Cluster expansion of a lattice gas on the breathing pyrochlore lattice: how to share the energy among clusters

The infinite breathing pyrochlore lattice has sites (0,0,0), (2,2,0), (2,0,2), (0,2,2), repeated with periods (5,5,0), (5,0,5) and (0,5,5), with metric R² = x² + y² + z². Each site has an occupation n = 0 or 1, and H = Σ V nᵢnⱼ + Σ W nᵢnⱼnₖ − Σ μ nᵢ, counting each pair once, with couplings labelled by symmetry class. W₁ acts on every image of the equilateral triangle (0,0,0), (2,2,0), (2,0,2) (1 per site). W₂ acts on every image of the equilateral triangle (−3,0,−3), (−3,−3,0), (0,0,0) (1 per site).

class | R² | example | pairs per site
1 | 8 | (0,0,0) to (2,2,0) | 3/2
2 | 18 | (−3,−3,0) to (0,0,0) | 3/2
4 | 50 | (0,0,0) to (−5,5,0) | 3

Bound the ground-state energy per site, E₀, for (V₁, V₂, V₄, W₁, W₂, μ) = (5, 1, 1, −1, −1, 11), (5, 2, 1, −2, −1, 13) and (20, −3, 2, 5, 4, 13).

With spatial averages θ = ⟨n⟩, P = ⟨nᵢnⱼ⟩ and T = ⟨nᵢnⱼnₖ⟩, the energy per site is E = (3/2)V₁P₁ + (3/2)V₂P₂ + 3V₄P₄ + W₁T₁ + W₂T₂ − μθ. If a cluster's energy ε averages to E over its symmetry images, then E₀ ≥ min ε. Equal shares divide each coefficient by the number of such terms in the cluster. Optimized shares, from a linear program, move weight between terms that are congruent under the lattice's symmetries. Consistent marginals also allow differences of congruent products that are not in H, which average to zero too. Every bound is checked exactly on all states. The clusters need not be nested, and a site's letter also stands for its value.

sites | cluster | terms in θ, P₁, P₂, P₄, T₁, T₂ | states up to symmetry
10 | a (0,−3,−3), b (−3,0,−3), c (5,2,−3), d (2,5,−3), e (−3,−3,0), f (0,0,0), g (2,2,0), k (5,5,0), l (2,0,2), m (0,2,2) | 10, 6, 12, 2, 4, 8 | 312
12 | a (−5,0,−5), b (−3,2,−5), c (−3,0,−3), d (−5,2,−3), e (−5,−5,0), f (−3,−3,0), g (0,0,0), k (2,2,0), l (−3,−5,2), m (−5,−3,2), o (2,0,2), p (0,2,2) | 12, 18, 3, 6, 12, 1 | 752

For (5, 1, 1, −1, −1, 11), take particles only where 2x + z ≡ 0, 1, 2, 9, 10, 11, 14, 17 mod 20 (16-site cell, space group C2). Its moments (θ, P₁, P₂, P₄, T₁, T₂) are (1/2, 1/6, 7/24, 1/6, 0, 1/4), so E₀ ≤ −57/16. The table gives a lowest state of each cluster under equal shares, and its lower bounds. Gaps, in brackets, are relative to the ordering energy (a uniformly random configuration’s energy minus this one’s), −11/4 + 57/16 = 13/16. An entry “same” repeats the bound to its left.

sites | lowest state | equal | optimized | marginals
10 | 0011100101 | −21/4 (208%) | −97/24 (59%) | −129/32 (58%)
12 | 001111110010 | −47/12 (44%) | −29/8 (7.7%) | same

So −29/8 ≤ E₀ ≤ −57/16. On 10 sites equal shares pick 0011100101, which, averaged over the cluster's symmetries, gives ⟨e⟩ = 1 but ⟨l⟩ = 1/2, although these are congruent. On 10 sites optimized shares still allow 0011010001 (1/6), 0011101101 (1/6), 0011111100 (1/6), 0110000011 (1/6) and 0110010101 (1/3), which give ⟨am⟩ = 1/4 but ⟨eg⟩ = 5/12.

For (5, 2, 1, −2, −1, 13), take particles only where 2x + y ≡ 0, 1, 2, 9 mod 10 (8-site cell, space group C222₁). Its moments are (1/2, 1/6, 1/6, 1/6, 0, 0), so E₀ ≤ −17/4. Gaps, in brackets, are relative to the ordering energy, −7/2 + 17/4 = 3/4.

sites | lowest state | equal | optimized | marginals
10 | 0110100111 | −121/20 (240%) | −19/4 (67%) | −149/32 (54%)
12 | 001110010110 | −19/4 (67%) | −17/4 | same

So E₀ = −17/4. On 10 sites equal shares pick 0110100111, which gives ⟨a⟩ = 1/2 but ⟨l⟩ = 1. On 10 sites optimized shares still allow 0011110001 (1/3), 0110010101 (1/3), 0110011000 (1/6) and 0110100111 (1/6), which give ⟨al⟩ = 1/4 but ⟨el⟩ = 1/3.

For (20, −3, 2, 5, 4, 13), take particles only at (5,2,−3), (2,5,−3), (−3,−3,0), (0,0,0), with periods (10,0,0), (0,10,0), (0,0,10) (16-site cell, space group P-42₁m). Its moments are (1/4, 0, 1/12, 0, 0, 0), so E₀ ≤ −29/8. Gaps, in brackets, are relative to the ordering energy, 5/2 + 29/8 = 49/8.

sites | lowest state | equal | optimized | marginals
10 | 0011110100 | −15/2 (63%) | −11/3 (0.68%) | −117/32 (0.51%)
12 | 000101100000 | −19/4 (18%) | −61/16 (3.1%) | same

So −117/32 ≤ E₀ ≤ −29/8. On 10 sites optimized shares still allow 0000000001 (1/3), 0001001100 (1/3), 0011000101 (1/6) and 0011001000 (1/6), which give ⟨abeg⟩ = 0 but ⟨abel⟩ = 1/24.

The linear programs took 0.1 s on 10 sites and 0.4 s on 12 sites.